Coupled CH₃ tops in 3,4-dimethylfuran

In 3,4-dimethylfuran (SMILES Cc1cocc1C), top 1 is a CH₃ on C and top 2 a CH₃ on C. Let φᵢ be top i's angle from the potential's minimum, right-handed about the bond that points out to it. With pᵢ = −i∂/∂φᵢ, yᵢ = 1 − cos 3φᵢ and sᵢ = sin 3φᵢ, the model on the torus is, in cm⁻¹,

H = 5.42p₁² + 5.42p₂² + 0.08p₁p₂ + 206y₁ + 206y₂ + 18y₁y₂ − 4s₁s₂.

The potential was fitted to MP2/def2-TZVP energies of relaxed structures (rms error 5 cm⁻¹), and the kinetic terms come from the moments of inertia; the rounded numbers define H. Each pᵢ is conserved modulo 3. Let E(σ₁,σ₂) be the lowest level with pᵢ ≡ σᵢ, and bound E(0,0), E(1,0), E(1,1) and E(1,−1) well enough to order them. All claims are about this model, not about experiment.

Bounds, including derived ones and the separated tops' levels, are rounded outwards (lower ones down, upper ones up), unless marked ≈. The percentage comes from the printed numbers.

First separate the tops, using 0.08p₁p₂ ≥ −0.04(p₁² + p₂²), 18y₁y₂ ≥ 0 and −4s₁s₂ ≥ −2(s₁² + s₂²). Then H ≥ h₁ + h₂, with h₁ = 5.38p₁² + 206y₁ − 2s₁² and h₂ the same for top 2. Plane waves with a bounded tail give their two lowest levels from below: h₁ has 66.91 and 194.139 for σ = 0, and 66.919 and 193.813 for σ = ±1. The sum of the two tops' lowest levels bounds a sector's lowest level. The smaller sum with one top excited, β, bounds its next level.

sector | separable bound | β
(0,0) | 133.82 | 261.049
(1,0) | 133.829 | 260.723
(1,1) | 133.838 | 260.732
(1,−1) | 133.838 | 260.732

Against the upper bound E(0,0) ≤ 135.872245 found below, this is 2.05 too low (1.5% of E(0,0), in 300 ms), whereas the product state closest to the last Ritz vector below gives E(0,0) ≤ 135.883, 0.011 higher. Switching on one coupling at a time (uncertified), 0.08p₁p₂ moves the level by −0.00087 and leaves a slack of 0.48; 18y₁y₂ moves the level by 0.53 and leaves a slack of 0.53; −4s₁s₂ moves the level by −0.0042 and leaves a slack of 1.1.

In waves with pᵢ = σᵢ + 3kᵢ, the diagonal is the kinetic energy plus 430, and the elements for a step in (p₁, p₂) are −112 for ±(3, 0), −112 for ±(0, 3), 5.5 for ±(3, 3) and 3.5 for ±(3, −3). Keep |kᵢ| ≤ M. The Ritz vector's mean and variance, evaluated exactly, go into Temple's inequality with β. In the table it first beats the separable bound at M = 3, where it is 135.9113 − 34.946/(261.049 − 135.9113) ≈ 135.632 for E(0,0). Differences between sectors are taken before the levels' bounds are rounded.

M | E(0,0) | E(1,0) − E(0,0) | E(1,1) − E(1,−1) | time
1 | [67, 168] | [−103, 103] | [−112, 112] | –
2 | [129.8, 137.7] | [−9, 9] | [−11, 11] | 20 ms
3 | [135.63, 135.92] | [−0.37, 0.31] | [−0.6, 0.6] | 30 ms
4 | [135.8688, 135.8726] | [0.002, 0.013] | [−0.010, 0.010] | 40 ms
5 | [135.872223, 135.872246] | [0.008801, 0.008870] | [−7×10⁻⁵, 7×10⁻⁵] | 60 ms
6 | [135.872244, 135.872245] | [0.0088452, 0.0088455] | [−1.5×10⁻⁷, 3.8×10⁻⁷] | 90 ms
7 | [135.872244, 135.872245] | [0.0088454, 0.0088455] | [1.117×10⁻⁷, 1.128×10⁻⁷] | 100 ms
8 | [135.872244, 135.872245] | [0.0088454, 0.0088455] | [1.1224×10⁻⁷, 1.1226×10⁻⁷] | 200 ms

The sign of E(1,0) − E(0,0) is fixed at M = 4 and the sign of E(1,1) − E(1,−1) is fixed at M = 7. The last row's bounds also put E(1,−1) − E(1,0) in [0.0088460, 0.0088461], so the order in 3,4-dimethylfuran is E(0,0) < E(1,0) < E(1,−1) < E(1,1). The splitting E(1,0) − E(0,0) is 265.17 to 265.19 MHz. For independent tops the splittings would add; here the mean of E(1,±1) departs from that by an amount in [6.78×10⁻⁷, 6.79×10⁻⁷]. Alone, and uncertified, 0.08p₁p₂ would make E(1,1) − E(1,−1) equal to 1.8×10⁻⁷, and −4s₁s₂ to 7.3×10⁻¹².

Gaps and ratios use the printed bounds unless stated. Intermediate decimals and uncertified values are each rounded from full precision. The conclusions use the row M = 8.